Two-electron density-matrix bounds for the cyclobutenyl radical (C₄H₅), (9e, 9o)

The model geometry is C2v, with these bond lengths in Å: C1–C2, C2–C3 1.39; C1–C4, C3–C4 1.52; C1–H1, C3–H3 1.07; C2–H2 1.08; C4–H4, C4–H5 1.09. Angles: C3–C4–C1 84°, H4–C4–C1 116°, H1–C1–C4 133°. Dihedrals: C3–C4–C1–C2 0°, H4–C4–C1–C2 about 116°, H1–C1–C4–C3 180°, H2–C2–C1–C4 180°. H is the Coulomb Hamiltonian of 9 electrons in the 9 natural orbitals of a ²A₂ CASSCF/cc-pVDZ solution, with 10 inner orbitals (6 a₁, 4 b₂) kept full. This finite model is defined by its integrals in double precision, and its lower bounds say nothing about the continuum.

Orbitals (C2v labels; main atomic weights):
1 (a₁): σ(C4–H4, C4–H5); H4/H5 1s 42%, C4 2p 29%
2 (a₁): σ(C2–H2); H2 1s 42%, C2 2p 37%
3 (b₁): σ(C4–H4, C4–H5); C4 2p 55%, H4/H5 1s 41%
4 (b₁): π(C1–C2, C2–C3); C2 2p 49%, C1/C3 2p 48%
5 (a₂): nonbonding; C1/C3 2p 98%
6 (b₁): π*(C1–C2, C2–C3); C2 2p 51%, C1/C3 2p 47%
7 (a₁): σ*(C4–H4, C4–H5); H4/H5 1s 50%, C4 2s 25%
8 (b₁): σ*(C4–H4, C4–H5); H4/H5 1s 52%, C4 2p 42%
9 (a₁): σ*(C2–H2); H2 1s 51%, C2 2p 23%

The determinant Φ with occupations |222210000⟩ and unpaired spins up lies at −154.2774 hartree. E is H's lowest doublet eigenvalue, in millihartree (mEh) from there, and −E will be called the correlation energy. How closely does each positivity condition bound E, and what does it forbid?

Energy bounds are rounded outwards (lower ones down, upper ones up). The gaps and percentages that follow come from the printed numbers, and are rounded down where marked ≥.

⟨H⟩ is linear in the one- and two-electron density matrices (the moments), so its minimum under conditions that every state obeys is a lower bound, here certified in interval arithmetic. The minimizing moments are called the optimum. With annihilators a, occupations n = a†a and their total N, ⟨B†B⟩ ≥ 0 for any linear combination B of monomials aa (D), a†a† (Q) or a†a (G). For aaa (T1) or a†aa (T2), the three-electron terms cancel in ⟨B†B + BB†⟩ ≥ 0. With S_z = S = 1/2, the sum rules are ⟨X(N↑ − 5)⟩ = ⟨X(N↓ − 4)⟩ = ⟨XS₊⟩ = 0 for X = 1 or a†a. They fix 10 ↑↑, 20 ↑↓ and 6 ↓↓ electron pairs, and 6, 20 and 10 hole pairs. The 1,671 distinct moments fill blocks of these sizes.
operators | A₁ | A₂ | B₁ | B₂
D, Q, ΔS_z = 0 | 33 | 8 | 32 | 8
D, Q, ΔS_z = ±1 | 12 | 4 | 16 | 4
G, ΔS_z = 0 | 66 | 16 | 64 | 16
G, ΔS_z = ±1 | 33 | 8 | 32 | 8
T1, ΔS_z = ±1/2 | 116 | 44 | 116 | 48
T1, ΔS_z = ±3/2 | 28 | 12 | 28 | 16
T2, ΔS_z = ±1/2 | 384 | 141 | 384 | 144
T2, ΔS_z = ±3/2 | 116 | 44 | 116 | 48

H couples Φ by V = 99 mEh to a function with occupations |222111000⟩ that lies Δ = 442 above it, so those two alone reach about Δ/2 − √(V² + Δ²/4) = −21. Full CI (2,068 ²A₂ functions) gives a state Ψ with the leading weights |222210000⟩ 0.903, |222111000⟩ 0.048, |222012000⟩ 0.020, |121210110⟩ 0.0061, |202210002⟩ 0.0059, |220210020⟩ 0.0038 and occupations 1.983, 1.981, 1.980, 1.907, 1.000, 0.093, 0.019, 0.018, 0.018. Ψ proves E ≤ −91.0284 and is numerically exact, so a lower bound's gap to that is its own slack. Among cheaper upper bounds, CISD (165 functions) gives −85.9, CISDT (661 functions) gives −88.6 and CISDTQ (1,407 functions) gives −90.951, with excitations counted by orbital occupations.

In the ladder, Pauli caps each spin orbital at one electron. An eigenvalue is the least value of a condition's mean square over B with coefficients of norm 1, and the last column has those below −10⁻⁵ of the next two conditions, at each optimum.
conditions | E ≥ | gap | gap over −E | seconds | eigenvalues
D | −6836 | 6744.9716 | 7410% | 2.6 | Q −3.5, G −16
D+Pauli | −4414 | 4322.9716 | 4749% | 2.5 | Q −1.0, G −6.5
DQ | −794 | 702.9716 | 772% | 2.1 | G −2.7, T1 −0.50
DG | −98.90 | 7.8716 | 8.6% | 3.5 | Q −0.024, T1 −0.023
DQG | −96.40 | 5.3716 | 5.9% | 3.4 | T1 −0.0049, T2 −0.011
DQG+T1 | −91.946 | 0.9176 | 1.0% | 6.3 | T2 −0.0039
DQG+T2 | −91.0917 | 0.0633 | 0.070% | 45 | T1 −0.00001
DQG+T1+T2 | −91.0912 | 0.0628 | 0.069% | 47 | –

D alone lets orbital 2 [σ(C2–H2)] hold 4.41 electrons, and Pauli closes 36% of the D gap.

The D+Pauli optimum violates Q, for example on orbitals 1 [σ(C4–H4, C4–H5)] and 2 [σ(C2–H2)]. For B = a†₁↓a†₂↓, B†B = (1−n₁↓)(1−n₂↓) = 1 − n₁↓ − n₂↓ + n₁↓n₂↓ has the rounded mean 0.000 in Ψ, but −0.946 in that optimum. In all, Q closes 84% of the D+Pauli gap. Imposing this inequality alone gains next to nothing. All of Q on these 2 orbitals gives E ≥ −3591, or 23% of the gain from Q.

The DQ optimum violates G, for example on orbitals 4 [π(C1–C2, C2–C3)] and 5 [nonbonding]. Take B₁ = a†₄↓a₅↓ and B₂ = a†₅↑a₄↑.
rounded mean of | Ψ | DQ
B₁†B₁ = (1−n₄↓)n₅↓ = n₅↓ − n₄↓n₅↓ | 0.033 | −0.235
B₂†B₂ = n₄↑(1−n₅↑) = n₄↑ − n₄↑n₅↑ | 0.034 | −0.244
B₁†B₂ = a†₅↓a₄↓a†₅↑a₄↑ = a†₅↑a†₅↓a₄↓a₄↑ | 0.000 | −0.768
The last column's −0.244 for B₂ is already impossible, and the cross term makes it worse. For B = B₁ + B₂, ⟨B†B⟩ = −0.235 − 0.244 − 2×0.768 = −2.015, against 0.067 in Ψ. In all, G closes 99.2% of the DQ gap. Imposing this 2×2 block alone gives E ≥ −762, or 4.6% of the gain from G. All of G on these 2 orbitals gives E ≥ −674, or 17% of that gain.

The DG optimum violates Q, for example on orbitals 1 [σ(C4–H4, C4–H5)] and 5 [nonbonding]. Take B₁ = a†₁↑a†₁↓ and B₂ = a†₅↑a†₅↓.
rounded mean of | Ψ | DG
B₁†B₁ = (1−n₁↑)(1−n₁↓) = 1 − n₁↑ − n₁↓ + n₁↑n₁↓ | 0.004 | 0.004
B₂†B₂ = (1−n₅↑)(1−n₅↓) = 1 − n₅↑ − n₅↓ + n₅↑n₅↓ | 0.000 | 0.001
B₁†B₂ = a₁↓a₁↑a†₅↑a†₅↓ = a†₅↑a†₅↓a₁↓a₁↑ | 0.000 | −0.008
In the last column the cross term's size exceeds the Cauchy–Schwarz limit √(0.004×0.001) = 0.002. For B = B₁ + B₂, ⟨B†B⟩ = 0.004 + 0.001 − 2×0.008 = −0.011, against 0.004 in Ψ. In all, Q closes 32% of the DG gap. Imposing this 2×2 block alone gains next to nothing. All of Q on these 2 orbitals gains next to nothing.

The DQG optimum violates T1, for example on orbitals 2 [σ(C2–H2)], 6 [π*(C1–C2, C2–C3)] and 9 [σ*(C2–H2)]. For B = a₉↑a₆↑a₂↓ (braces are anticommutators), {B†, B} = n₂↓n₆↑n₉↑ + (1−n₂↓)(1−n₆↑)(1−n₉↑) = 1 − n₂↓ − n₆↑ − n₉↑ + n₂↓n₆↑ + n₂↓n₉↑ + n₆↑n₉↑ has the mean 0.0011 in Ψ, but −0.0016 in that optimum. In all, T1 closes 83% of the DQG gap. Imposing this inequality alone gains next to nothing. All of T1 on these 3 orbitals gains next to nothing.

The DQG optimum violates T2, for example on orbitals 6 [π*(C1–C2, C2–C3)] and 7, 8 [σ*(C4–H4, C4–H5)]. Take B₁ = a†₈↑a₈↓a₆↑ and B₂ = a†₇↑a₇↓a₆↑.
rounded mean of | Ψ | DQG
{B₁†, B₁} = n₆↑(1−n₈↑)n₈↓ + (1−n₆↑)n₈↑(1−n₈↓) = n₈↑ − n₆↑n₈↑ + n₆↑n₈↓ − n₈↑n₈↓ | 0.0042 | 0.0047
{B₂†, B₂} = n₆↑(1−n₇↑)n₇↓ + (1−n₆↑)n₇↑(1−n₇↓) | 0.0047 | 0.0000
{B₁†, B₂} = [n₆↑ + (1−n₆↑)]a†₇↑a†₈↓a₈↑a₇↓ = a†₇↑a†₈↓a₈↑a₇↓ | −0.0033 | −0.0031
In the last column B₂ has a mean square of about zero, which by Cauchy–Schwarz leaves no room for such a cross term. For B = B₁ + 2B₂, ⟨B†B + BB†⟩ = 0.0047 + 4×0.0000 − 4×0.0031 = −0.0077, against 0.0098 in Ψ. In all, T2 closes 99% of the DQG gap. Imposing this 2×2 block alone gains next to nothing. All of T2 on these 3 orbitals gains next to nothing.

The DQG+T1 optimum violates T2, for example on orbitals 3 [σ(C4–H4, C4–H5)], 4 [π(C1–C2, C2–C3)] and 5 [nonbonding]. Take B₁ = a†₃↑a₅↓a₅↑ and B₂ = a†₄↑a₅↓a₅↑.
rounded mean of | Ψ | DQG+T1
{B₁†, B₁} = (1−n₃↑)n₅↑n₅↓ + n₃↑(1−n₅↑)(1−n₅↓) = n₃↑ − n₃↑n₅↑ − n₃↑n₅↓ + n₅↑n₅↓ | 0.00000 | 0.00015
{B₂†, B₂} = (1−n₄↑)n₅↑n₅↓ + n₄↑(1−n₅↑)(1−n₅↓) | 0.00000 | 0.00006
{B₁†, B₂} = −[n₅↑n₅↓ − (1−n₅↑)(1−n₅↓)]a†₄↑a₃↑ = (1 − n₅↑ − n₅↓)a†₄↑a₃↑ | 0.00000 | 0.00017
In the last column the cross term's size exceeds the Cauchy–Schwarz limit √(0.00015×0.00006) = 0.00009. For B = B₁ − B₂, ⟨B†B + BB†⟩ = 0.00015 + 0.00006 − 2×0.00017 = −0.00013, against 0.00000 in Ψ. In all, T2 closes 93% of the DQG+T1 gap. Imposing this 2×2 block alone gains next to nothing. All of T2 on these 3 orbitals gains next to nothing.

The optima's moments, here and above, are uncertified. In this selection, n with no arrow counts both spins, and S is an orbital's spin.
rounded mean of | Ψ | DQG+T1+T2 | DQG+T1 | DQG | DQ
n₁ | 1.983 | 1.983 | 1.983 | 1.981 | 1.238
n₂ | 1.981 | 1.981 | 1.981 | 1.979 | 1.012
n₃ | 1.980 | 1.980 | 1.979 | 1.978 | 1.246
n₄ | 1.907 | 1.907 | 1.907 | 1.904 | 1.005
n₅ | 1.000 | 1.000 | 1.000 | 1.000 | 1.001
n₆ | 0.093 | 0.093 | 0.094 | 0.097 | 0.995
n₇ | 0.019 | 0.019 | 0.019 | 0.020 | 0.765
n₈ | 0.018 | 0.018 | 0.019 | 0.021 | 0.753
n₉ | 0.018 | 0.018 | 0.018 | 0.020 | 0.985
a†₆↑a†₆↓a₄↓a₄↑ | −0.136 | −0.136 | −0.136 | −0.140 | 0.267
a†₉↑a†₉↓a₂↓a₂↑ | −0.080 | −0.080 | −0.081 | −0.086 | 0.020
a†₈↑a†₈↓a₃↓a₃↑ | −0.064 | −0.064 | −0.066 | −0.073 | −0.043
S₅·S₆ | −0.025 | −0.025 | −0.025 | −0.024 | 0.468
S₄·S₅ | −0.025 | −0.025 | −0.025 | −0.025 | 0.497

So −91.0912 ≤ E ≤ −91.0284. CISD provably holds at least 85.9/96.40 ≥ 89.1% of the correlation energy by DQG, and 85.9/91.0912 ≥ 94.3% by DQG+T1+T2.